The hyperfine ground state of an organic radical with 17 nuclei

A spin 1/2, S₁, has H = Σ A S₁·I (model values, MHz) with 1 × ¹³C (I = 1/2, A = 60), 2 × ¹H (I = 1/2, A = 4), 2 × ¹⁹F (I = 1/2, A = 1), 3 × ¹H (I = 1/2, A = −15) and 9 × ²H (I = 1, A = −30). Bound the lowest energy E₀.

Bounds are rounded outwards (lower ones down, upper ones up), term by term in the sums for δ. Errors come from the printed bounds.

E₀ is at least the sum of the minima of H's parts, and for spins a ≤ b a dot product lies between −a(b+1) and ab. Nucleus by nucleus, E₀ ≥ −60×(1/2)×(1/2 + 1) − 2×4×(1/2)×(1/2 + 1) − 2×1×(1/2)×(1/2 + 1) − 3×15×(1/2)×(1/2) − 9×30×(1/2)×1 = −198.75.

Call the groups' total spins S₂ to S₆. A star of bonds has no sign problem, so by Perron–Frobenius the ground state has each at its largest size, K = 1/2 for S₂, 2×1/2 = 1 for S₃, 2×1/2 = 1 for S₄, 3×1/2 = 3/2 for S₅ and 9×1 = 9 for S₆. Lieb–Mattis gives its total spin, S = |1/2 + 1 + 1 − 3/2 − 9 − 1/2| = 17/2. The collinear state gives E₀ ≤ −(1/2)×(60×1/2 + 4×1 + 1×1 + 15×3/2 + 30×9) = −163.75, and group by group E₀ ≥ −60×(1/2)×(1/2 + 1) − 4×(1/2)×(1 + 1) − 1×(1/2)×(1 + 1) − 15×(1/2)×(3/2) − 30×(1/2)×9 = −196.25.

Slice the couplings into nested layers, each with one coupling to a sum of spins S(…):
  56 S₁·S₂ ≥ −56×(1/2)×(1/2 + 1) = −42
  3 S₁·S(2,3) ≥ −3×(1/2)×(3/2 + 1) = −3.75
  S₁·S(2,3,4) ≥ −1×(1/2)×(5/2 + 1) = −1.75
  −15 S₁·S₅ ≥ −15×(1/2)×(3/2) = −11.25
  −30 S₁·S₆ ≥ −30×(1/2)×9 = −135
So E₀ ≥ −193.75.

The negative couplings give at least −146.25, and the positive ones can be treated better. For spin 1/2 and A > 0 the ground state has every group up and the central spin down, mixed with single flip-flops. Its energy is −ΣAK/2 − δ, where the secular equation reads δ = Σ A²K/(2ΣAK + 2δ − A). Here 2ΣAK = 70 and A²K = 60²×1/2 = 1800, 4²×1 = 16, 1²×1 = 1. The right side falls with δ, so upper and lower bounds alternate, starting from half the largest A:
  δ ≤ 30 gives δ ≥ 1800/70 + 16/126 + 1/129 ≥ 25.71 + 0.12 + 0.007 = 25.837
  δ ≥ 25.837 gives δ ≤ 1800/61.674 + 16/117.674 + 1/120.674 ≤ 29.19 + 0.14 + 0.009 = 29.339
  δ ≤ 29.339 gives δ ≥ 1800/68.678 + 16/124.678 + 1/127.678 ≥ 26.209 + 0.128 + 0.007 = 26.344
  δ ≥ 26.344 gives δ ≤ 1800/62.688 + 16/118.688 + 1/121.688 ≤ 28.714 + 0.135 + 0.009 = 28.858
So E₀ ≥ −146.25 − (70/4 + 28.858) = −192.608.

From above, couple spins of sizes a and b to c (a ⊗ b → c), step by step. In a coupled state Sᵢ acts as gᵢS(X) (projection theorem), with g = 1 at first. Joining X to Y adds the energy G times the product S(X)·S(Y), where G = Σ A gᵢgⱼ over the bonds between them:
  Align S(1,6) to 19/2: g = 1/19 for spin 1/2 and 18/19 for spin 9, inner bonds −30×4.5 = −135.
  Align S(3,4) to 2: g = 1/2.
  S(1,6) with S₂, 19/2 ⊗ 1/2 → 9: product (90 − 99.75 − 0.75)/2 = −5.25, G = 60×(1/19) = 60/19, energy −315/19; g scales by (99.75 − 5.25)/90 = 21/20 and −1/20.
  S(1,2,6) with S₅, 9 ⊗ 3/2 → 21/2: product (120.75 − 90 − 3.75)/2 = 13.5, G = −15×(21/380) = −63/76, energy −1701/152; g scales by (90 + 13.5)/120.75 = 6/7 and 1/7.
  S(1,2,5,6) with S(3,4), 21/2 ⊗ 2 → 17/2: product (80.75 − 120.75 − 6)/2 = −23, G = 4×(9/190)×(1/2) + 1×(9/190)×(1/2) = 9/76, energy −207/76.
So E₀ ≤ −135 − 315/19 − 1701/152 − 207/76 < −165.49, with S = 17/2.

Diagonalizing 102 states certifies −168.183 ≤ E₀ ≤ −168.182 MHz. Measured from the upper end, and relative to the 4.432 that it gains below the collinear state, the errors are 690% for nuclei, 633% for groups, 577% for layers, 551% for δ and 61% for the coupled state. At total Sᶻ = 17/2, ⟨Sᶻ⟩ ≈ 0.470 for S₁, −0.438 for S₂, −0.895 for S₃, −0.895 for S₄, 1.471 for S₅ and 8.786 for S₆, which add up to it apart from rounding.